# A lower bound from sets of anticommuting Pauli strings: one C–C σ bond and two unpaired electrons of triplet 1,4-pentadiene

Triplet 1,4-pentadiene (C₅H₈, SMILES C=CCC=C, with its heavy atoms numbered from the left). Bond lengths in Å: C2–C3 1.50. We keep 4 electrons in 4 atom-centred combinations of ROHF/6-31G orbitals of the triplet, and freeze the other 34. They are 1 = sp(C2→C3), 2 = sp(C3→C2), 3 = p(C1), 4 = p(C2). Only the Coulomb integrals (pp|qq) and the larger exchange integrals (pq|pq) are kept, and the mean field of the others is included in h. Off-diagonal elements of h that are smaller than 20 millihartree are dropped.

H = Σ h_pq E_pq + ½ Σ (pq|rs) (E_pq E_rs − δ_qr E_ps), where E_pq = a†_p↑ a_q↑ + a†_p↓ a_q↓. It is defined by these rounded integrals, in units of 10 millihartree, with h_pq = h_qp and (pq|rs) = (qp|rs) = (rs|pq). Any others are zero.
h11 = −176, h22 = −150, h33 = −118, h44 = −152, h12 = −45, h13 = −11, h23 = 2
(11|11) = 81, (11|22) = 50, (11|33) = 30, (11|44) = 56, (22|22) = 79, (22|33) = 22, (22|44) = 35, (33|33) = 55, (33|44) = 30, (44|44) = 52
(14|14) = 6

Proved bounds are rounded outwards, and the gaps between them come from the printed numbers. Means, estimates and other approximate numbers below are rounded one at a time, so a list of them can miss its exact total in the last digit, and one that shows as zero may just be small. The bounds and gains that are used to compare choices come from unrounded coefficients, so a proof with rounded ones can differ from them. Choices that are combined are tuned again together, so their gains do not simply add.

The aim is to bound the lowest energy E with two up and two down electrons from below, mainly by using which terms of H anticommute.

## Pauli strings

Give each spin orbital a qubit, and write a string as its 4 up qubits, a dot and its 4 down qubits. The Jordan–Wigner mapping turns an occupation into (1 − Z)/2, and a hop a†_p a_q + a†_q a_p into (XZ…ZX + YZ…ZY)/2, running from p to q. With fixed numbers of up and down electrons, exchanging X and Y in a half that has an even number of each, as all of ours do, leaves a string's mean unchanged, and so does exchanging the two halves, in a ground state that is even or odd under reversing all spins. So we may add up the coefficients of such equivalent strings, and later use whichever of them is convenient. Then E is the mean, in that ground state, of
−309.25 + 2.5 ZIII·IIII + 3.5 IZII·IIII + 8.5 IIZI·IIII + 8 IIIZ·IIII + 25 ZZII·IIII + 15 ZIZI·IIII + 25 ZIIZ·IIII + 20.25 ZIII·ZIII + 25 ZIII·IZII + 15 ZIII·IIZI + 28 ZIII·IIIZ + 11 IZZI·IIII + 17.5 IZIZ·IIII + 19.75 IZII·IZII + 11 IZII·IIZI + 17.5 IZII·IIIZ + 15 IIZZ·IIII + 13.75 IIZI·IIZI + 15 IIZI·IIIZ + 13 IIIZ·IIIZ − 90 XXII·IIII − 22 XZXI·IIII + 4 IXXI·IIII + 6 XZZX·XZZX

Each string P has P² = 1, so 1 ± P = (1 ± P)²/2 is a square. Bounding every string by itself gives E ≥ −309.25 − 431.25 = −740.5.

## A trial state

H is small enough to diagonalize numerically, so we use the ground state and its energy to choose a short trial state, allowing up to nine configurations and 36 determinants in all. For an upper bound, mix these configurations, where |02↑↓⟩ means a†_2↑ a†_2↓ a†_3↑ a†_4↓ acting on the vacuum, and so on:
φ1 = |↑↓↑↓⟩ − |↑↓↓↑⟩ − |↓↑↑↓⟩ + |↓↑↓↑⟩
φ2 = |02↑↓⟩ − |02↓↑⟩
φ3 = |20↑↓⟩ − |20↓↑⟩
φ4 = |2↑0↓⟩ − |2↓0↑⟩
φ5 = |↑20↓⟩ − |↓20↑⟩
φ6 = |0↑2↓⟩ − |0↓2↑⟩
φ7 = |↑02↓⟩ − |↓02↑⟩
The determinant |↑↓↑↓⟩ has the energy −176 − 150 − 118 − 152 + 50 + 30 + 56 + 22 + 35 + 30 = −373. By the Slater–Condon rules, the lower triangle of ⟨φi|H + 373|φj⟩ is
φ1: −12
φ2: −180, 52
φ3: −180, 0, 56
φ4: 22, 0, 4, 82
φ5: −4, −22, 0, 90, 112
φ6: 22, −4, 0, 0, 0, 58
φ7: −4, 0, 22, 0, 0, −90, 92
Take ψ = 20 φ1 + 17 φ2 + 17 φ3 − 3 φ4 + 3 φ5 − 3 φ6 − 2 φ7. Then ⟨ψ|H + 373|ψ⟩ = −227632 and ⟨ψ|ψ⟩ = 2818, so E ≤ −373 − 227632/2818 ≤ −453.77.

## Using the numbers of electrons

A term c P wastes |c| + c ⟨P⟩, which we work out, like the later slacks and sums of squares, from unrounded means. In ψ, the strings with only Z waste about 255.8, because they can't all take their best signs at once, and the others waste 31.0. But the numbers of electrons are fixed, so
M↑ = ZIII·IIII + IZII·IIII + IIZI·IIII + IIIZ·IIII
is zero. So we can add ½ (M B + B M) for any B, which is the product M B without the pairs of strings that anticommute. Each string in B adds its coefficient to all its products with a single Z, so it can reduce several of them at once. We can also subtract a product (1 ± P)(1 ± P′) of commuting strings, which is a square, and wastes little if one factor nearly vanishes in ψ. We let B have a constant, each single Z and each hop with a nonzero (pq|rr), and allow every product in which P and P′ are single Z, or are ZZ that share a Z. We expect good multiples to cancel the strings whose signs are wrong for ψ, and to leave large ones with the right sign, as the next step will need those. To find the multiples, we don't use ψ, but look ahead, and tune them for a high bound together with sets of anticommuting strings of any size, with a small penalty on the products. We keep those multiples throughout, though others may suit single strings or pairs better. With multiples that were tuned numerically, together with anticommuting sets, adding
M↑ (−3.5 − 14.25 ZIII·IIII − 6.75 IZII·IIII − 4.25 IIZI·IIII − 10.75 IIIZ·IIII − 17.25 IIII·ZIII − 6.75 IIII·IZII − 4.25 IIII·IIZI − 10.75 IIII·IIIZ)
and subtracting
2.5(1 + IIZI·IIII)(1 + IIII·IIZI) + 2.25(1 + IIIZ·IIII)(1 + IIII·IIIZ) + 4(1 + ZZII·IIII)(1 + ZIII·IZII) + 3.5(1 − ZIZI·IIII)(1 − ZIII·IIZI)
leaves the constant −357.5 and these strings.

| string | coefficient | mean in ψ |
| --- | --- | --- |
| ZIII·IIII | −1 | 0.00 |
| ZIII·ZIII | 3 | −0.15 |
| ZIII·IZII | −3 | 0.16 |
| ZIII·IIZI | −3 | −0.01 |
| IZII·IZII | 9 | −0.16 |
| IIZI·IIZI | 3.5 | −0.96 |
| XXII·IIII | −90 | 0.98 |
| XZXI·IIII | −22 | 0.15 |
| IXXI·IIII | 4 | −0.01 |
| XZZX·XZZX | 6 | 0.01 |

The products waste about 0.4. Now the strings with only Z waste about 16.8 and the others 31.0, and bounding each by itself gives E ≥ −357.5 − 144.5 = −502.

## Pairs of anticommuting strings

Two strings anticommute when the number of places at which they have different letters, neither of them I, is odd. If all the strings in A = Σ c P anticommute with each other, their cross terms cancel and A² = Σ c². So for any r ≥ √(Σ c²), r + A ≥ (r + A)²/2r ≥ 0, and the whole set costs r in place of Σ |c|. We take r to be that root, rounded up. A small term x that joins a large term z then adds only about x²/2z. So we expect a string whose mean is small to do best with a partner that is large and already has the right sign. A large string can be divided among several sets, and it is best divided in proportion to the sizes of its partners.

Searching numerically through the 22 inequivalent pairs for the best bound, and then dropping any that add little, gives these.

| set | r | slack in ψ |
| --- | --- | --- |
| −ZIII·IIII − 1.8 XXII·IIII | 2.06 | 0.30 |
| 3 ZIII·ZIII − 5.3 XXII·IIII | 6.1 | 0.47 |
| −3 ZIII·IZII − 5.3 XXII·IIII | 6.1 | 0.46 |
| −3 ZIII·IIZI − 5.3 XXII·IIII | 6.1 | 0.97 |
| 9 IZII·IZII − 15.9 XXII·IIII | 18.28 | 1.31 |
| −38.7 XXII·IIII − 22 XZXI·IIII | 44.52 | 3.55 |
| −7.1 IIII·XXII + 4 IIII·IYYI | 8.15 | 1.16 |
| −10.6 XXII·IIII + 6 XZZX·XZZX | 12.19 | 1.90 |

That leaves, outside any set,
3.5 IIZI·IIZI
whose sizes add up to 3.5, with a slack of about 0.15 in ψ.
Hence E ≥ −357.5 − 2.06 − 6.1 − 6.1 − 6.1 − 18.28 − 44.52 − 8.15 − 12.19 − 3.5 = −464.5.

## Larger sets

The same square shows that the means of anticommuting strings obey the uncertainty relation Σ ⟨P⟩² ≤ 1. The bound above, with its best shares, would be reached if each string had the mean −c/r of its set, or ±1 outside any set. A larger set can help only if those means break the relation. Repeat the numerical search, with sets of any size. Its result includes five larger sets. The table has the three with the largest r, and for comparison four random sets, cut to their three largest strings. The last column is what each would add alone to the pairs' bound (computed, not proved).

| source | strings | means that reach the bound | their sum of squares | the same sum in ψ | gain |
| --- | --- | --- | --- | --- | --- |
| the search | IZII·IZII, XXII·IIII, IYYI·IIII | −0.49, 0.87, −0.49 | 1.24 | 0.98 | 1.5 |
| the search | ZIII·IZII, XXII·IIII, XZXI·IIII, XZZX·XZZX | 0.49, 0.87, 0.49, −0.49 | 1.49 | 1.00 | 3.7 |
| the search | ZIII·IIZI, XXII·IIII, XZXI·IIII, XZZX·XZZX | 0.49, 0.87, 0.49, −0.49 | 1.49 | 0.97 | 3.7 |
| random | ZIII·ZIII, XXII·IIII, XZXI·IIII | −0.49, 0.87, 0.49 | 1.24 | 1.00 | 1.3 |
| random | ZIII·IZII, IIII·XXII, IIII·IYYI | 0.49, 0.87, −0.49 | 1.24 | 0.98 | 1.0 |
| random | ZIII·IZII, IIII·XXII, XZZX·XZZX | 0.49, 0.87, −0.49 | 1.24 | 0.98 | 1.1 |
| random | ZIII·IIZI, IIII·XZXI, IIII·IXXI | 0.49, 0.49, −0.49 | 0.73 | 0.02 | 0.0 |

In full, that search gives these sets.

| set | r | slack in ψ |
| --- | --- | --- |
| 3 ZIII·ZIII − 15.9 XXII·IIII − 5.4 XZXI·IIII | 17.06 | 0.30 |
| 9 IZII·IZII − 25.3 XXII·IIII + 4 IYYI·IIII | 27.15 | 0.95 |
| −ZIII·IIII − 7 XXII·IIII − 2.4 XZXI·IIII + 0.9 XZZX·XZZX | 7.53 | 0.36 |
| −3 ZIII·IZII − 20.9 XXII·IIII − 7.1 XZXI·IIII + 2.6 XZZX·XZZX | 22.43 | 0.55 |
| −3 ZIII·IIZI − 20.9 XXII·IIII − 7.1 XZXI·IIII + 2.5 XZZX·XZZX | 22.42 | 1.05 |

That leaves, outside any set,
3.5 IIZI·IIZI
whose sizes add up to 3.5, with a slack of about 0.15 in ψ.
Hence E ≥ −357.5 − 17.06 − 27.15 − 7.53 − 22.43 − 22.42 − 3.5 = −457.59.

## Result

So −457.59 ≤ E ≤ −453.77 is proved for this Hamiltonian. The window is 3.82 wide (about 38 millihartree). Diagonalizing in floating point gives E ≈ −454.24, which isn't part of the proof.

# The same method for 5 electrons in 4 orbitals of the radical cation of hydroxyacetone with its H6–C1–C2–O3 dihedral at 90°

C₃H₆O₂⁺, the radical cation of hydroxyacetone (SMILES CC(=O)CO, with its heavy atoms numbered from the left), turned about its C1–C2 bond so that the dihedral H6–C1–C2–O3 is 90° (from 19°). Bond lengths in Å: C2–O3 1.17. We keep 5 electrons in 4 atom-centred combinations of ROHF/6-31G orbitals of the doublet, and freeze the other 34. They are 1 = sp(O3), 2 = p(C2), 3 = p(O3), 4 = p′(O3). Only the Coulomb integrals (pp|qq) and the larger exchange integrals (pq|pq) are kept, and the mean field of the others is included in h.

H = Σ h_pq E_pq + ½ Σ (pq|rs) (E_pq E_rs − δ_qr E_ps), where E_pq = a†_p↑ a_q↑ + a†_p↓ a_q↓. It is defined by these rounded integrals, in units of 5 millihartree, with h_pq = h_qp and (pq|rs) = (qp|rs) = (rs|pq). Any others are zero.
h11 = −781, h22 = −396, h33 = −713, h44 = −615, h23 = −38
(11|11) = 182, (11|22) = 65, (11|33) = 154, (11|44) = 126, (22|22) = 128, (22|33) = 75, (22|44) = 74, (33|33) = 169, (33|44) = 125, (44|44) = 117
(13|13) = 23, (14|14) = 18, (34|34) = 6

The aim is to bound the lowest energy E with three up and two down electrons from below, mainly by using which terms of H anticommute.

## Pauli strings

Give each spin orbital a qubit, and write a string as its 4 up qubits, a dot and its 4 down qubits. With fixed numbers of up and down electrons, exchanging X and Y in a half that has an even number of each, as all of ours do, leaves a string's mean unchanged. So we may add up the coefficients of such equivalent strings, and later use whichever of them is convenient. Then E is the mean, in the ground state, of
−1760.5 + 182.75 ZIII·IIII + 59 IZII·IIII + 144.5 IIZI·IIII + 121.75 IIIZ·IIII + 182.75 IIII·ZIII + 59 IIII·IZII + 144.5 IIII·IIZI + 121.75 IIII·IIIZ + 16.25 ZZII·IIII + 32.75 ZIZI·IIII + 27 ZIIZ·IIII + 45.5 ZIII·ZIII + 16.25 ZIII·IZII + 38.5 ZIII·IIZI + 31.5 ZIII·IIIZ + 18.75 IZZI·IIII + 18.5 IZIZ·IIII + 16.25 IZII·ZIII + 32 IZII·IZII + 18.75 IZII·IIZI + 18.5 IZII·IIIZ + 29.75 IIZZ·IIII + 38.5 IIZI·ZIII + 18.75 IIZI·IZII + 42.25 IIZI·IIZI + 31.25 IIZI·IIIZ + 31.5 IIIZ·ZIII + 18.5 IIIZ·IZII + 31.25 IIIZ·IIZI + 29.25 IIIZ·IIIZ + 16.25 IIII·ZZII + 32.75 IIII·ZIZI + 27 IIII·ZIIZ + 18.75 IIII·IZZI + 18.5 IIII·IZIZ + 29.75 IIII·IIZZ − 38 IXXI·IIII − 38 IIII·IXXI + 23 XZXI·XZXI + 18 XZZX·XZZX + 6 IIXX·IIXX

Bounding every string by itself gives E ≥ −1760.5 − 1883.5 = −3644.

## A trial state

H is small enough to diagonalize numerically, so we use the ground state and its energy to choose a short trial state, allowing up to nine configurations and 36 determinants in all. For an upper bound, mix these configurations, where |202↑⟩ means a†_1↑ a†_1↓ a†_3↑ a†_3↓ a†_4↑ acting on the vacuum, and so on:
φ1 = |202↑⟩
φ2 = |2↑↓↑⟩ − |2↓↑↑⟩
φ3 = |220↑⟩
The determinant |202↑⟩ has the energy −2·781 − 2·713 − 615 + 182 + 169 + 4·154 + 2·126 + 2·125 − 2·23 − 18 − 6 = −2204. By the Slater–Condon rules, the lower triangle of ⟨φi|H + 2204|φj⟩ is
φ1: 0
φ2: −76, 40
φ3: 0, −76, 187
Take ψ = 20 φ1 + 13 φ2 + 4 φ3. Then ⟨ψ|H + 2204|ψ⟩ = −37672 and ⟨ψ|ψ⟩ = 754, so E ≤ −2204 − 37672/754 ≤ −2253.96.

## Using the numbers of electrons

A term c P wastes |c| + c ⟨P⟩, which we work out, like the later slacks and sums of squares, from unrounded means. In ψ, the strings with only Z waste about 1329.9, because they can't all take their best signs at once, and the others waste 60.1. But the numbers of electrons are fixed, so
M↑ = 2 + ZIII·IIII + IZII·IIII + IIZI·IIII + IIIZ·IIII
M↓ = IIII·ZIII + IIII·IZII + IIII·IIZI + IIII·IIIZ
are zero. So we can add ½ (M B + B M) for any B, which is the product M B without the pairs of strings that anticommute. With multiples that were tuned numerically, together with anticommuting sets, adding
M↑ (−90 − 15 ZIII·IIII − IZII·IIII − 17.75 IIZI·IIII − 12 IIIZ·IIII − 26.75 IIII·ZIII − 7 IIII·IZII − 27.5 IIII·IIZI − 20.5 IIII·IIIZ) + M↓ (−81.75 − 11 ZIII·IIII + 3.25 IZII·IIII − 11.75 IIZI·IIII − 5.75 IIIZ·IIII − 13.25 IIII·ZIII − 3 IIII·IZII − 15.75 IIII·IIZI − 13.75 IIII·IIIZ)
and subtracting
7.75(1 + ZIII·IIII)(1 + IIII·ZIII) + 1.75(1 + ZIII·IIII)(1 − IIII·IZII) + 6.25(1 − IZII·IIII)(1 + IIII·ZIII) + 26.75(1 − IZII·IIII)(1 − IIII·IZII) + 3(1 + IIZI·IIII)(1 + IIII·IIZI) + (1 + IIZI·IIII)(1 − IIII·IIIZ) + 3.75(1 + IIII·ZIII)(1 + IIII·IIZI) + (1 + IZIZ·IIII)(1 − IZII·ZIII) + 1.5(1 + IZIZ·IIII)(1 + IZII·IZII) + 2(1 + IZIZ·IIII)(1 − IZII·IIZI) + 1.25(1 + IZIZ·IIII)(1 + IZII·IIIZ) + 1.75(1 + IIIZ·IZII)(1 + IIIZ·IIIZ)
leaves the constant −2089.75 and these strings.

| string | coefficient | mean in ψ |
| --- | --- | --- |
| ZIII·IIII | 53.25 | −1.00 |
| IIZI·IIII | 15 | −0.51 |
| IIIZ·IIII | 7.75 | −1.00 |
| IIII·ZIII | 29.75 | −1.00 |
| IIII·IZII | −8.25 | 0.51 |
| IIII·IIZI | 1 | −0.51 |
| ZZII·IIII | 0.25 | −0.51 |
| IZIZ·IIII | −0.25 | −0.51 |
| IZII·IIZI | −3.5 | −0.10 |
| IIIZ·IZII | 2.5 | −0.51 |
| IIII·IIZZ | 0.25 | −0.51 |
| IXXI·IIII | −38 | 0.83 |
| IIII·IXXI | −38 | 0.83 |
| XZXI·XZXI | 23 | 0.00 |
| XZZX·XZZX | 18 | 0.00 |
| IIXX·IIXX | 6 | 0.00 |

The products waste about 2.8. Now the strings with only Z waste about 17.6 and the others 60.1, and bounding each by itself gives E ≥ −2089.75 − 244.75 = −2334.5.

## Pairs of anticommuting strings

Searching numerically through the 36 inequivalent pairs for the best bound, and then dropping any that add little, gives these.

| set | r | slack in ψ |
| --- | --- | --- |
| 15 IIZI·IIII − 38 IXXI·IIII | 40.86 | 1.77 |
| −8.25 IIII·IZII − 17.7 IIII·IXXI | 19.53 | 0.68 |
| IIII·IIZI − 2.2 IIII·IXXI | 2.42 | 0.09 |
| −3.5 IZII·IIZI − 7.5 IIII·IXXI | 8.28 | 2.44 |
| 2.5 IIIZ·IZII − 5.4 IIII·IXXI | 5.96 | 0.22 |
| 14.5 ZIII·IIII + 6.8 XZXI·XZXI | 16.02 | 1.52 |
| 29.75 IIII·ZIII + 13.8 XZXI·XZXI | 32.8 | 3.05 |
| −5.2 IIII·IXXI + 2.4 XZXI·XZXI | 5.73 | 1.43 |
| 38.75 ZIII·IIII + 18 XZZX·YZZY | 42.73 | 3.98 |
| 7.75 IIIZ·IIII + 6 IIXX·IIYY | 9.81 | 2.06 |

That leaves, outside any set,
0.25 ZZII·IIII − 0.25 IZIZ·IIII + 0.25 IIII·IIZZ
whose sizes add up to 0.75, with a slack of about 0.62 in ψ.
Hence E ≥ −2089.75 − 40.86 − 19.53 − 2.42 − 8.28 − 5.96 − 16.02 − 32.8 − 5.73 − 42.73 − 9.81 − 0.75 = −2274.64.

## Larger sets

Repeat the numerical search, with sets of any size. Its result includes six larger sets. The table has the three with the largest r, and for comparison four random sets, cut to their three largest strings. The last column is what each would add alone to the pairs' bound (computed, not proved).

| source | strings | means that reach the bound | their sum of squares | the same sum in ψ | gain |
| --- | --- | --- | --- | --- | --- |
| the search | ZIII·IIII, XZXI·XZXI, XZZX·YZZY | −0.91, −0.42, −0.42 | 1.18 | 1.00 | 3.5 |
| the search | IIZI·IIII, IXXI·IIII, XZXI·XZXI, IIYY·IIXX | −0.37, 0.93, −0.42, −0.61 | 1.55 | 0.94 | 4.6 |
| the search | IIII·ZIII, XZXI·XZXI, XZZX·YZZY | −0.91, −0.42, −0.42 | 1.18 | 1.00 | 2.4 |
| random | IIIZ·IIII, XZZX·XZZX, IIXX·IIYY | −0.79, −0.42, −0.61 | 1.18 | 1.00 | 0.9 |
| random | IZIZ·IIII, XZZX·XZZX, IIXX·IIYY | 1.00, −0.42, −0.61 | 1.55 | 0.26 | 0.1 |
| random | IIII·IIZZ, IIII·IXXI, XZXI·XZXI | −1.00, 0.91, −0.42 | 2.00 | 0.94 | 0.2 |
| random | IIII·IXXI, XZXI·XZXI, IIXX·IIYY | 0.91, −0.42, −0.61 | 1.37 | 0.68 | 1.0 |

In full, that search gives these sets.

| set | r | slack in ψ |
| --- | --- | --- |
| −8.25 IIII·IZII − 19.7 IIII·IXXI | 21.36 | 0.85 |
| 53.25 ZIII·IIII + 9 XZXI·XZXI + 11.5 XZZX·YZZY | 55.22 | 1.97 |
| 29.75 IIII·ZIII + 5 XZXI·XZXI + 6.5 XZZX·YZZY | 30.86 | 1.11 |
| 2.5 IIIZ·IZII − 6.1 IIII·IXXI + 0.6 IIXX·IIYY | 6.62 | 0.30 |
| IIII·IIZI − 2.7 IIII·IXXI + 0.5 XZXI·XZXI + 0.3 IIXX·IIYY | 2.94 | 0.20 |
| −3.5 IZII·IIZI − 9.5 IIII·IXXI + 1.7 XZXI·XZXI + IIXX·IIYY | 10.32 | 2.82 |
| 15 IIZI·IIII − 38 IXXI·IIII + 6.8 XZXI·XZXI + 4.1 IIYY·IIXX | 41.62 | 2.53 |

That leaves, outside any set,
7.75 IIIZ·IIII + 0.25 ZZII·IIII − 0.25 IZIZ·IIII + 0.25 IIII·IIZZ
whose sizes add up to 8.5, with a slack of about 0.62 in ψ.
Hence E ≥ −2089.75 − 21.36 − 55.22 − 30.86 − 6.62 − 2.94 − 10.32 − 41.62 − 8.5 = −2267.19.

## Result

So −2267.19 ≤ E ≤ −2253.96 is proved for this Hamiltonian. The window is 13.23 wide (about 66 millihartree). Diagonalizing in floating point gives E ≈ −2254.17, which isn't part of the proof.

# The same method for one C–N π bond and three lone pairs of the molecule N=C(O)F

The molecule CH₂FNO (SMILES N=C(O)F). Bond lengths in Å: N–C 1.24. We keep 8 electrons in 5 atom-centred combinations of RHF/cc-pVDZ orbitals, and freeze the other 24. They are 1 = sp(F), 2 = p(F), 3 = sp(N), 4 = p(N), 5 = p(C). Only the Coulomb integrals (pp|qq) and the larger exchange integrals (pq|pq) are kept, and the mean field of the others is included in h. Off-diagonal elements of h that are smaller than 20 millihartree are dropped.

H = Σ h_pq E_pq + ½ Σ (pq|rs) (E_pq E_rs − δ_qr E_ps), where E_pq = a†_p↑ a_q↑ + a†_p↓ a_q↓. It is defined by these rounded integrals, in units of 5 millihartree, with h_pq = h_qp and (pq|rs) = (qp|rs) = (rs|pq). Any others are zero.
h11 = −934, h22 = −816, h33 = −616, h44 = −593, h55 = −542, h24 = 4, h25 = −25, h45 = −37
(11|11) = 201, (11|22) = 171, (11|33) = 39, (11|44) = 41, (11|55) = 61, (22|22) = 183, (22|33) = 42, (22|44) = 45, (22|55) = 69, (33|33) = 145, (33|44) = 123, (33|55) = 67, (44|44) = 140, (44|55) = 73, (55|55) = 128
(12|12) = 28, (34|34) = 13

The aim is to bound the lowest energy E with four up and four down electrons from below, mainly by using which terms of H anticommute.

## Pauli strings

Give each spin orbital a qubit, and write a string as its 5 up qubits, a dot and its 5 down qubits. With fixed numbers of up and down electrons, exchanging X and Y in a half that has an even number of each, as all of ours do, leaves a string's mean unchanged, and so does exchanging the two halves, in a ground state that is even or odd under reversing all spins. So we may add up the coefficients of such equivalent strings, and later use whichever of them is convenient. Then E is the mean, in that ground state, of
−2591.25 + 535.5 ZIIII·IIIII + 411.5 IZIII·IIIII + 279 IIZII·IIIII + 247.5 IIIZI·IIIII + 208 IIIIZ·IIIII + 71.5 ZZIII·IIIII + 19.5 ZIZII·IIIII + 20.5 ZIIZI·IIIII + 30.5 ZIIIZ·IIIII + 50.25 ZIIII·ZIIII + 85.5 ZIIII·IZIII + 19.5 ZIIII·IIZII + 20.5 ZIIII·IIIZI + 30.5 ZIIII·IIIIZ + 21 IZZII·IIIII + 22.5 IZIZI·IIIII + 34.5 IZIIZ·IIIII + 45.75 IZIII·IZIII + 21 IZIII·IIZII + 22.5 IZIII·IIIZI + 34.5 IZIII·IIIIZ + 55 IIZZI·IIIII + 33.5 IIZIZ·IIIII + 36.25 IIZII·IIZII + 61.5 IIZII·IIIZI + 33.5 IIZII·IIIIZ + 36.5 IIIZZ·IIIII + 35 IIIZI·IIIZI + 36.5 IIIZI·IIIIZ + 32 IIIIZ·IIIIZ + 8 IXZXI·IIIII − 50 IXZZX·IIIII − 74 IIIXX·IIIII + 28 XXIII·XXIII + 13 IIXXI·IIXXI

Bounding every string by itself gives E ≥ −2591.25 − 2764.25 = −5355.5.

## A trial state

H is small enough to diagonalize numerically, so we use the ground state and its energy to choose a short trial state, allowing up to nine configurations and 36 determinants in all. For an upper bound, mix these configurations, where |222↑↓⟩ means a†_1↑ a†_1↓ a†_2↑ a†_2↓ a†_3↑ a†_3↓ a†_4↑ a†_5↓ acting on the vacuum, and so on:
φ1 = |222↑↓⟩ − |222↓↑⟩
φ2 = |22220⟩
φ3 = |22202⟩
φ4 = |2↑22↓⟩ − |2↓22↑⟩
φ5 = |2↑2↓2⟩ − |2↓2↑2⟩
The determinant |222↑↓⟩ has the energy −2·934 − 2·816 − 2·616 − 593 − 542 + 201 + 183 + 145 + 4·171 + 4·39 + 2·41 + 2·61 + 4·42 + 2·45 + 2·69 + 2·123 + 2·67 + 73 − 2·28 − 13 = −3514. By the Slater–Condon rules, the lower triangle of ⟨φi|H + 3514|φj⟩ is
φ1: 0
φ2: −74, 27
φ3: −74, 0, 95
φ4: −8, −50, 0, 202
φ5: 50, 0, 8, 74, 210
Take ψ = 50 φ1 + 49 φ2 + 24 φ3 + 11 φ4 − 11 φ5. Then ⟨ψ|H + 3514|ψ⟩ = −510633 and ⟨ψ|ψ⟩ = 8461, so E ≤ −3514 − 510633/8461 ≤ −3574.35.

## Using the numbers of electrons

A term c P wastes |c| + c ⟨P⟩, which we work out, like the later slacks and sums of squares, from unrounded means. In ψ, the strings with only Z waste about 1688.5, and the others waste 92.6. But the numbers of electrons are fixed, so
M↑ = 3 + ZIIII·IIIII + IZIII·IIIII + IIZII·IIIII + IIIZI·IIIII + IIIIZ·IIIII
is zero. So we can add ½ (M B + B M) for any B, which is the product M B without the pairs of strings that anticommute. With multiples that were tuned numerically, together with anticommuting sets, adding
M↑ (−151 − 24.75 ZIIII·IIIII − 13.75 IZIII·IIIII − 7.25 IIZII·IIIII − 8.75 IIIZI·IIIII − 5.75 IIIIZ·IIIII − 50.25 IIIII·ZIIII − 30.5 IIIII·IZIII − 35.25 IIIII·IIZII − 23.25 IIIII·IIIZI − 13.25 IIIII·IIIIZ)
and subtracting
33.25(1 + ZIIII·IIIII)(1 + IZIII·IIIII) + 4.75(1 + ZIIII·IIIII)(1 + IIIII·IZIII) + 15.25(1 + IZIII·IIIII)(1 + IIIII·IZIII) + 0.75(1 − ZIZII·IIIII)(1 − ZIIZI·IIIII) + (1 − ZIZII·IIIII)(1 − ZIIII·IIZII) + 2.25(1 − ZIZII·IIIII)(1 − ZIIII·IIIZI) + 0.75(1 − ZIIZI·IIIII)(1 − ZIIII·IIZII) + 11.75(1 − ZIIZI·IIIII)(1 − ZIIII·IIIZI) + 26.5(1 − ZIIII·IIZII)(1 − ZIIII·IIIZI) + 20.25(1 − ZIIII·IIZII)(1 − ZIIII·IIIIZ) + 12.75(1 − ZIIII·IIIZI)(1 − ZIIII·IIIIZ) + 15(1 + IZIIZ·IIIII)(1 − IZIII·IIZII) + 11.5(1 − IZIII·IIZII)(1 − IZIII·IIIZI) + 9.25(1 − IZIII·IIIZI)(1 − IZIII·IIIIZ)
leaves the constant −3269.5 and these strings.

| string | coefficient | mean in ψ |
| --- | --- | --- |
| ZIIII·IIIII | 121.5 | −1.00 |
| IZIII·IIIII | 59.25 | −0.94 |
| IIZII·IIIII | 0.5 | −1.00 |
| IIIZI·IIIII | 0.5 | −0.24 |
| ZZIII·IIIII | −0.25 | 0.94 |
| ZIZII·IIIII | −8.5 | 1.00 |
| ZIIZI·IIIII | 0.25 | 0.24 |
| ZIIII·IIZII | −17.5 | 1.00 |
| ZIIII·IIIZI | 0.25 | 0.24 |
| IZIII·IIZII | −18.25 | 0.94 |
| IZIII·IIIZI | −10.5 | 0.24 |
| IIZZI·IIIII | 0.25 | 0.24 |
| IIZIZ·IIIII | 0.25 | −0.19 |
| IIIIZ·IIIIZ | 18.75 | −0.24 |
| IXZXI·IIIII | 8 | −0.19 |
| IXZZX·IIIII | −50 | 0.26 |
| IIIXX·IIIII | −74 | 0.89 |
| XXIII·XXIII | 28 | 0.00 |
| IIXXI·IIXXI | 13 | 0.00 |

The products waste about 3.9. Now the strings with only Z waste about 28.2 and the others 92.6, and bounding each by itself gives E ≥ −3269.5 − 429.5 = −3699.

## Pairs of anticommuting strings

Searching numerically through the 45 inequivalent pairs for the best bound, and then dropping any that add little, gives these.

| set | r | slack in ψ |
| --- | --- | --- |
| 59.25 IZIII·IIIII − 38.2 IXZZX·IIIII | 70.5 | 4.81 |
| −18.25 IZIII·IIZII − 11.8 IXZZX·IIIII | 21.74 | 1.50 |
| 18.75 IIIIZ·IIIIZ − 37.2 IIIXX·IIIII | 41.66 | 4.02 |
| 8 IXZXI·IIIII − 15.9 IIIYY·IIIII | 17.8 | 2.09 |
| −10.5 IZIII·IIIZI − 20.9 IIIII·IIIYY | 23.39 | 2.19 |
| 121.5 ZIIII·IIIII + 28 XXIII·XXIII | 124.69 | 3.19 |
| −8.5 ZIZII·IIIII + 4.2 IIXXI·IIXXI | 9.49 | 0.99 |
| −17.5 ZIIII·IIZII + 8.8 IIXXI·IIXXI | 19.59 | 2.09 |

That leaves, outside any set,
0.5 IIZII·IIIII + 0.5 IIIZI·IIIII − 0.25 ZZIII·IIIII + 0.25 ZIIZI·IIIII + 0.25 ZIIII·IIIZI + 0.25 IIZZI·IIIII + 0.25 IIZIZ·IIIII
whose sizes add up to 2.25, with a slack of about 1.53 in ψ.
Hence E ≥ −3269.5 − 70.5 − 21.74 − 41.66 − 17.8 − 23.39 − 124.69 − 9.49 − 19.59 − 2.25 = −3600.61.

## Larger sets

Repeat the numerical search, with sets of any size. Its result includes four larger sets. The table has the three with the largest r, and for comparison four random sets, cut to their three largest strings. The last column is what each would add alone to the pairs' bound (computed, not proved).

| source | strings | means that reach the bound | their sum of squares | the same sum in ψ | gain |
| --- | --- | --- | --- | --- | --- |
| the search | IZIII·IIIII, IXZXI·IIIII, IXZZX·IIIII, YYIII·XXIII | −0.84, −0.45, 0.54, −0.22 | 1.25 | 0.99 | 4.0 |
| the search | IIIIZ·IIIIZ, IXZZX·IIIII, IIIXX·IIIII | −0.45, 0.54, 0.89 | 1.29 | 0.92 | 4.9 |
| the search | IZIII·IIIZI, IIIII·IXZXI, IIIII·IIIYY, IIXXI·IIXXI | 0.45, −0.45, 0.89, −0.45 | 1.40 | 0.89 | 3.9 |
| random | ZZIII·IIIII, IXZXI·IIIII, IXZZX·IIIII | 1.00, −0.45, 0.54 | 1.50 | 0.99 | 0.1 |
| random | ZIIII·IIIZI, IIIII·IXZXI, XXIII·YYIII | −1.00, −0.45, −0.22 | 1.25 | 0.10 | 0.0 |
| random | IZIII·IIZII, IXZZX·IIIII, YYIII·XXIII | 0.84, 0.54, −0.22 | 1.05 | 0.96 | 0.5 |
| random | IXZXI·IIIII, IIIYY·IIIII, IIXXI·IIXXI | −0.45, 0.89, −0.45 | 1.20 | 0.83 | 1.2 |

In full, that search gives these sets.

| set | r | slack in ψ |
| --- | --- | --- |
| 18.75 IIIIZ·IIIIZ − 20.2 IXZZX·IIIII − 50 IIIXX·IIIII | 57.1 | 2.85 |
| 121.5 ZIIII·IIIII + 16.6 XXIII·XXIII | 122.63 | 1.13 |
| 59.25 IZIII·IIIII + 4.6 IXZXI·IIIII − 22.8 IXZZX·IIIII + 8.7 YYIII·XXIII | 64.25 | 1.64 |
| −18.25 IZIII·IIZII + 1.4 IXZXI·IIIII − 7 IXZZX·IIIII + 2.7 YYIII·XXIII | 19.79 | 0.51 |
| −17.5 ZIIII·IIZII + 5.2 IIXXI·IIXXI | 18.26 | 0.76 |
| −10.5 IZIII·IIIZI + 2 IIIII·IXZXI − 24 IIIII·IIIYY + 7.8 IIXXI·IIXXI | 27.41 | 3.07 |

That leaves, outside any set,
0.5 IIZII·IIIII + 0.5 IIIZI·IIIII − 0.25 ZZIII·IIIII − 8.5 ZIZII·IIIII + 0.25 ZIIZI·IIIII + 0.25 ZIIII·IIIZI + 0.25 IIZZI·IIIII + 0.25 IIZIZ·IIIII
whose sizes add up to 10.75, with a slack of about 1.53 in ψ.
Hence E ≥ −3269.5 − 57.1 − 122.63 − 64.25 − 19.79 − 18.26 − 27.41 − 10.75 = −3589.69.

## Result

So −3589.69 ≤ E ≤ −3574.35 is proved for this Hamiltonian. The window is 15.34 wide (about 77 millihartree). Diagonalizing in floating point gives E ≈ −3574.54, which isn't part of the proof.